Sums of squares for a spin-½ chain with XX, X and Z terms

Each site n ∈ ℤ has a spin ½, with Pauli matrices Xₙ, Yₙ, Zₙ, and

H = Σₙ [XₙXₙ₊₁ − 2 Xₙ + 0.5 Zₙ].

Bound the ground-state energy per site, e, by writing H as a constant plus squares.

Bounds are rounded outwards (lower ones down, upper ones up), but values after ≈ are rounded to the nearest. Gaps come from the printed numbers, unless stated otherwise.

Term by term, e ≥ −3.5. Anticommuting terms do better: (−2X₁ + 0.5Z₁)² = 4.25, which leaves X₁X₂, so e ≥ −√4.25 − 1 ≥ −3.062.

A square A†A has a nonnegative mean, and a Pauli string's lies in [−1, 1]. Write ≃ for equality once summed over translates.
A = 7 − 9X₁ − 12X₂ + 8iY₂ − 4Z₂ + 5X₁X₂ has A†A = 379 − 246X₁ − 322X₂ + 136Z₂ + 286X₁X₂ − 8X₁Z₂ ≃ 379 − 568X₁ + 136Z₁ + 286X₁X₂ − 8X₁Z₂.
The summand of H is then ≃ (1/284) A†A − 379/284 + (3/142) Z₁ − (1/142) X₁X₂ + (2/71) X₁Z₂, so e ≥ −379/284 − 3/142 − 1/142 − 2/71 = −395/284 ≈ −1.3908.

A better choice:
B = 1 − 3X₁ + 2iY₁ − 2X₂ + 2iY₂ − 2Z₂ has B†B = 26 − 6X₁ + 12Z₁ − 12X₂ + 4Z₂ + 12X₁X₂ + 12X₁Z₂ + 8Y₁Y₂ ≃ 26 − 18X₁ + 16Z₁ + 12X₁X₂ + 12X₁Z₂ + 8Y₁Y₂.
C = 6 − 6X₁ − 9X₂ + 5iY₂ − 2Z₂ − iY₃ + 4X₁X₂ has C†C = 199 − 144X₁ − 176X₂ + 66Z₂ + 156X₁X₂ − 16X₁Z₂ − 10Y₂Y₃ ≃ 199 − 320X₁ + 66Z₁ + 156X₁X₂ − 16X₁Z₂ − 10Y₁Y₂.
The summand of H is then ≃ 0.0071 B†B + 0.00585 C†C − 1.34875 − 0.0002 X₁ + 0.0003 Z₁ + 0.0022 X₁X₂ + 0.0084 X₁Z₂ + 0.0017 Y₁Y₂, so e ≥ −1.36155, after subtracting the sizes of the leftover strings.

Matrix-product states of bond dimension χ give e ≤ −1.332889 (χ = 2) and −1.332902 (χ = 4 to 32). From its unrounded means, the best has ⟨B†B⟩ = 1.21 and ⟨C†C⟩ = 2.0. With their weights these contribute 0.0086 + 0.0117 = 0.0203 to its excess of about 0.0286 over −1.36155, and the leftover strings the rest. The best product state found has −1.283196, which puts the correlation energy at about 0.049706. Gaps to −1.332902 below are fractions of that.

A semidefinite program finds the best squares built from all strings, of limited length, in a window of sites, with leftover terms of H bounded by their size:

most factors | most sites spanned | window | strings | e ≥ | gap | time
1 | 1 | 4 | 13 | −1.584 | 505% | 0.01 s
1 | 1 | 12 | 37 | −1.578 | 493% | 0.03 s
2 | 2 | 4 | 40 | −1.3354 | 5.0% | 0.02 s
2 | 2 | 10 | 112 | −1.33301 | 0.22% | 0.4 s
2 | 3 | 6 | 100 | −1.33321 | 0.62% | 0.3 s
3 | 3 | 4 | 112 | −1.3354 | 5.0% | 0.2 s
3 | 3 | 6 | 208 | −1.33321 | 0.62% | 2 s
2 | 3 | 10 | 184 | −1.332913 | 0.022% | 3 s

So −1.332913 ≤ e ≤ −1.332902. The lower bound comes from the row (2, 3, 10), by a separate certificate that is not printed. The row (2, 2, 10) falls from −1.33301 to −1.33341 when the squares may not use Xₙ anywhere, −1.33334 without Yₙ, −1.33306 without Zₙ, −1.33306 without XₙYₙ₊₁, −1.33306 without YₙXₙ₊₁, −1.33306 without XₙZₙ₊₁ and −1.33306 without ZₙXₙ₊₁. Dropping the identity alone widens its unrounded gap by under 3%. Other strings, which it uses no more than these, were not tested.

uncertified mean | best row's optimum | trial state
XₙXₙ₊₁ | 0.158 | 0.158
Xₙ | 0.566 | 0.566
Zₙ | −0.719 | −0.719
XₙZₙ₊₁ | −0.578 | −0.577
YₙYₙ₊₁ | 0.241 | 0.241